Zero-range trimers of one atom each of ¹⁷⁴Yb, ⁸⁷Rb and ⁴⁰K

One atom each of ¹⁷⁴Yb, ⁸⁷Rb and ⁴⁰K are at rest in the continuum, with orbital angular momentum L = 0. Units are such that ħ²/2m = 20/87, 40/87 and 1. The ¹⁷⁴Yb–⁸⁷Rb, ¹⁷⁴Yb–⁴⁰K and ⁸⁷Rb–⁴⁰K pairs have zero-range s-wave forces, which act only while the third particle's wave number q is below Λ = 1. The scattering length is a₁ = −30, −200, −1000, ∞, 5000, 200 or 20 for the first, with a₂ = 200 and a₃ = 30. Enclose the trimers' energies E = −B.

Bounds and ranges are rounded outwards (lower ends down, upper ends up), with λ and each entry of Schur's maximum rounded up. Percentage excesses come from the printed bounds.

Counting levels. Below the dimer threshold, the number of levels under −B equals the number of eigenvalues above 1 of the Skorniakov–Ter-Martirosian kernel K(q, q′) on 0 < q < Λ (Birman–Schwinger). With k = ħ²/2m, a pair ij and its spectator l have kinetic energy κp² + νq², where κ = kᵢ + kⱼ and ν = kₗ + kᵢkⱼ/κ, and d(q) is the pair's inverse scattering amplitude. Passing a particle k from a pair κ to a pair κ′ contributes w/(π sin φ) times the Legendre function Q₀(z) = artanh(1/z), where sin φ = k/√(κκ′) and w counts the exchanges:
¹⁷⁴Yb–⁸⁷Rb has κ = 20/29 and ν ≈ 1.153, so d₁(q) = √((301/180)q² + (29/20)B) − 1/a₁;
¹⁷⁴Yb–⁴⁰K has κ = 107/87 and ν ≈ 0.6467, so d₂(q) = √(0.5258q² + (87/107)B) − 1/a₂;
⁸⁷Rb–⁴⁰K has κ = 127/87 and ν ≈ 0.5448, so d₃(q) = √(0.3732q² + (87/127)B) − 1/a₃;
w = 1 and sin φ ≈ 0.2496 give K₁₂ ≈ 1.275 Q₀[((107/87)q² + (20/29)q′² + B)/((40/87)qq′)]/√(d₁(q) d₂(q′));
w = 1 and sin φ ≈ 0.4582 give K₁₃ ≈ 0.6947 Q₀[((127/87)q² + (20/29)q′² + B)/((80/87)qq′)]/√(d₁(q) d₃(q′));
w = 1 and sin φ ≈ 0.7463 give K₂₃ ≈ 0.4265 Q₀[((127/87)q² + (107/87)q′² + B)/(2qq′)]/√(d₂(q) d₃(q′)).
K is symmetric, and its other blocks vanish. These decimals are rounded, and everything is calculated from the unrounded κ, ν and sin φ.

Scale invariance. At B = 1/a = 0 and without the cut-off, each block multiplies q^(is − 1/2) by 2w sinh(φs)/[s sin 2φ cosh(πs/2)], with q measured in units of √κ. At s = 0 these form the matrix [0, 1.0437, 1.1687; 1.0437, 0, 1.6961; 1.1687, 1.6961, 0], whose top eigenvalue is at most λ = 2.629. It falls to 1 at s₀ ∈ [1.08849, 1.08850], so when every a is infinite there is an Efimov tower, with energy ratios tending to exp(2π/s₀) ≈ 321.3. Since Q₀ is positive and falls as B grows, Schur's test rules out levels below −B if d(q) ≥ λq√(ν/κ) for all q < Λ. Take a₁ = −200, where the threshold is at B ≈ 0.001622. The worst q is Λ, so B ≤ max of κ(λΛ√(ν/κ) + 1/a)² − νΛ², that is of 6.80, 3.85 and 3.38.

Sharper tests. A trace of K² or K⁴ below 1 also excludes levels. For two-sided bounds, K is interpolated at n Gauss points on each of about 6 panels (more at shallower depths). Analyticity bounds the error in the Hilbert–Schmidt norm by a δ ∝ 3⁻ⁿ, and no eigenvalue moves by more. For the lowest level:
test | B ≥ | B ≤ | its excess over the best lower bound | time
Schur's test | – | 6.80 | 13171% | <0.01 s
tr K² < 1 | – | 0.102 | 99% | 0.1 s
tr K⁴ < 1 | – | 0.0600 | 17% | 0.1 s
n = 7, δ ≈ 0.082 | 0.035 | 0.074 | 44% | 0.2 s
n = 10, δ ≈ 0.0030 | 0.0505 | 0.0520 | 1.5% | 0.2 s
n = 14, δ ≈ 3.8×10⁻⁵ | 0.051231 | 0.051249 | 0.017% | 0.2 s
n = 19, δ ≈ 1.5×10⁻⁷ | 0.05124039 | 0.05124056 | 0.00033% | 0.3 s
At that level K's largest eigenvalues in size are about 1.000, −0.667, −0.335, 0.180 and −0.132; all but the 1 are slack in the traces. The leading eigenvector is 25% ¹⁷⁴Yb–⁸⁷Rb, 36% ¹⁷⁴Yb–⁴⁰K and 39% ⁸⁷Rb–⁴⁰K. As the depth below threshold shrinks, the three highest eigenvalues rise (uncertified; the trace runs over all, unrounded):
depth | first | second | third | tr K²
5 | 0.0336 | 0.00013 | 9.8×10⁻⁷ | 0.001757
0.5 | 0.3395 | 0.0177 | 0.00136 | 0.1792
0.05 | 0.9978 | 0.1795 | 0.0358 | 1.604
0.005 | 1.563 | 0.4955 | 0.1518 | 4.268
0.0005 | 1.915 | 0.7720 | 0.2813 | 6.956
5×10⁻⁶ | 2.126 | 0.9375 | 0.3596 | 9.043
5×10⁻⁸ | 2.149 | 0.9547 | 0.3673 | 9.296

The spectrum, with n = 19 (14 for the last column) and up to five levels. Depths are measured from the threshold.
a₁ | threshold B | depths of the levels | any other is shallower than
−30 | 0.001622 | [0.04748, 0.04749] | 2×10⁻⁷
−200 | 0.001622 | [0.04961, 0.04962] | 2×10⁻⁷
−1000 | 0.001622 | [0.04993, 0.04994] | 2×10⁻⁷
∞ | 0.001622 | [0.05001, 0.05002] | 2×10⁻⁷
5000 | 0.001622 | [0.05003, 0.05004] | 2×10⁻⁷
200 | 0.001622 | [0.05041, 0.05042] | 2×10⁻⁷
20 | 0.001724 | [0.05423, 0.05424]; [0.0001006, 0.0001007] | 2×10⁻⁷